A donor and its image at an impenetrable interface

Let r₁ and r₂ be the distances from z = −1 and z = 1 on the axis. An electron is kept to z > 0, with ψ = 0 on the boundary and H = −½∇² − 0.25/r₁ − 1/r₂ (its own image is neglected), in effective atomic units. Enclose E, the lowest level that is even in y, in the continuum (y, z) plane.

Bounds are rounded outwards (lower ones down, upper ones up), as are the least and greatest ratios before they are added. Gaps come from the printed numbers.

Removing the wall and merging the charges gives E ≥ −25/8. Dropping the image and moving the wall up to the nucleus instead gives E ≤ −2/9.

With ξ, η = (r₁ ± r₂)/2 and ψ = f(ξ)g(η), 2r₁r₂(H − ε)ψ/ψ = α(ξ) + β(η), where
  αf = (1 − ξ²)f″ − ξf′ − (2εξ² + 2.5ξ)f,
  βg = (η² − 1)g″ + ηg′ + (2εη² − 1.5η)g.
For positive f and g that vanish at the wall, min α + min β ≥ 0 proves E ≥ ε, and max α + max β ≤ 0 proves E ≤ ε, since (H − ε)ψ/ψ then has one sign (Barta). Write ε = −p²/2. Put t = (ξ − 1)/(ξ + 1) in f and η = 1 − t in g, with derivatives in t from now on. The form f = e^(−pξ)(ξ + 1)^σ u(t), with σ = 1.25/p − 0.5, keeps α bounded. When a quotient's numerator and denominator are expanded in t^j(1 − t)^(n − j), it is a weighted mean of the ratios of their coefficients.

At p = 2.02:
  20402αu = −(20402t − 40804t² + 20402t³)u″ − (10201 − 200804.16t + 25755t²)u′ + (72243.3608 + 924t)u,
  u = 1,
  α = (72243.3608 + 924t)/20402,
  with ratios 72243.3608/20402 ≈ 3.5410, 73167.3608/20402 ≈ 3.5863.
  βg = −(2t − t²)g″ − (1 − t)g′ − (5.5804 − 9.6608t + 4.0804t²)g, and a finite β needs g″(1) = 0,
  g = (1 − t)(20 − 21t + 17t² − 7t³ + 2t⁴) = 20 − 41t + 38t² − 24t³ + 9t⁴ − 2t⁵,
  β = (−70.608 + 82.4044t − 95.3516t² + 104.9848t³ − 98.1532t⁴ + 47.8844t⁵ − 8.1608t⁶)/(20 − 21t + 17t² − 7t³ + 2t⁴),
  with ratios −70.608/20 ≈ −3.5304, −341.2436/99 ≈ −3.4469, −742.4496/212 ≈ −3.5021, −864.5376/251 ≈ −3.4444, −590.3844/173 ≈ −3.4126, −226.5/66 ≈ −3.4318, −37/11 ≈ −3.3636.
Since 3.540 − 3.531 > 0, E ≥ −2.0402.

At p = 1.99:
  79202αu = −(79202t − 158404t² + 79202t³)u″ − (39601 − 768553.92t + 98505t²)u′ + (268180.3202 + 3774t)u,
  u = 57 − t,
  α = (15325879.2514 − 821616.2402t + 94731t²)/[79202(57 − t)],
  with ratios 15325879.2514/4514514 ≈ 3.3948, 29830142.2626/8949826 ≈ 3.3330, 14598994.0112/4435312 ≈ 3.2915.
  βg = −(2t − t²)g″ − (1 − t)g′ − (5.4601 − 9.4202t + 3.9601t²)g,
  g = (1 − t)(89 − 94t + 80t² − 42t³ + 22t⁴ − 8t⁵ + 2t⁶) = 89 − 183t + 174t² − 122t³ + 64t⁴ − 30t⁵ + 10t⁶ − 2t⁷,
  β = (−302.9489 + 307.6472t − 192.7557t² − 52.8104t³ + 133.4214t⁴ − 26.7506t⁵ − 75.404t⁶ + 50.5212t⁷ − 7.9202t⁸)/(89 − 94t + 80t² − 42t³ + 22t⁴ − 8t⁵ + 2t⁶),
  with ratios −302.9489/89 ≈ −3.4039, −2115.944/618 ≈ −3.4239, −6521.7945/1914 ≈ −3.4074, −11713.8918/3448 ≈ −3.3973, −13460.7371/3952 ≈ −3.4061, −10073.7694/2954 ≈ −3.4102, −4796.5449/1408 ≈ −3.4066, −1337.5/392 ≈ −3.4120, −167/49 ≈ −3.4082.
Since 3.395 − 3.397 < 0, E ≤ −1.9800.

Polynomials fitted to flatten α and β do better, and are checked exactly. Numerical solutions guide the fits and each ε. The ranges are taken at ε ≈ E, and gaps are relative to the free level's binding 2 for charge 1. Degree 2 was dropped as too coarse.
degree | range of α | range of β | lower | upper | relative gap | seconds
3 | 8.0e-6 | 0.51 | −2.37 | −1.68 | 0.35 | 0.2
4 | 7.6e-7 | 0.32 | −2.20 | −1.82 | 0.19 | 0.2
6 | 1.0e-8 | 0.0072 | −2.0044 | −1.9965 | 0.0040 | 0.1
8 | 2.1e-10 | 1.7e-4 | −2.00058 | −2.00039 | 9.5e-5 | 0.2
11 | 9.5e-13 | 8.9e-7 | −2.00048977 | −2.00048881 | 4.8e-7 | 0.2
α and β approach the separation constants 3.441 and −3.441 (uncertified).

Varying the nucleus's z:
nucleus's z | lower | upper
0.7 | −1.7876 | −1.7875
0.9 | −1.9571 | −1.9570
1 | −2.0005 | −2.0004
1.4 | −2.0617 | −2.0616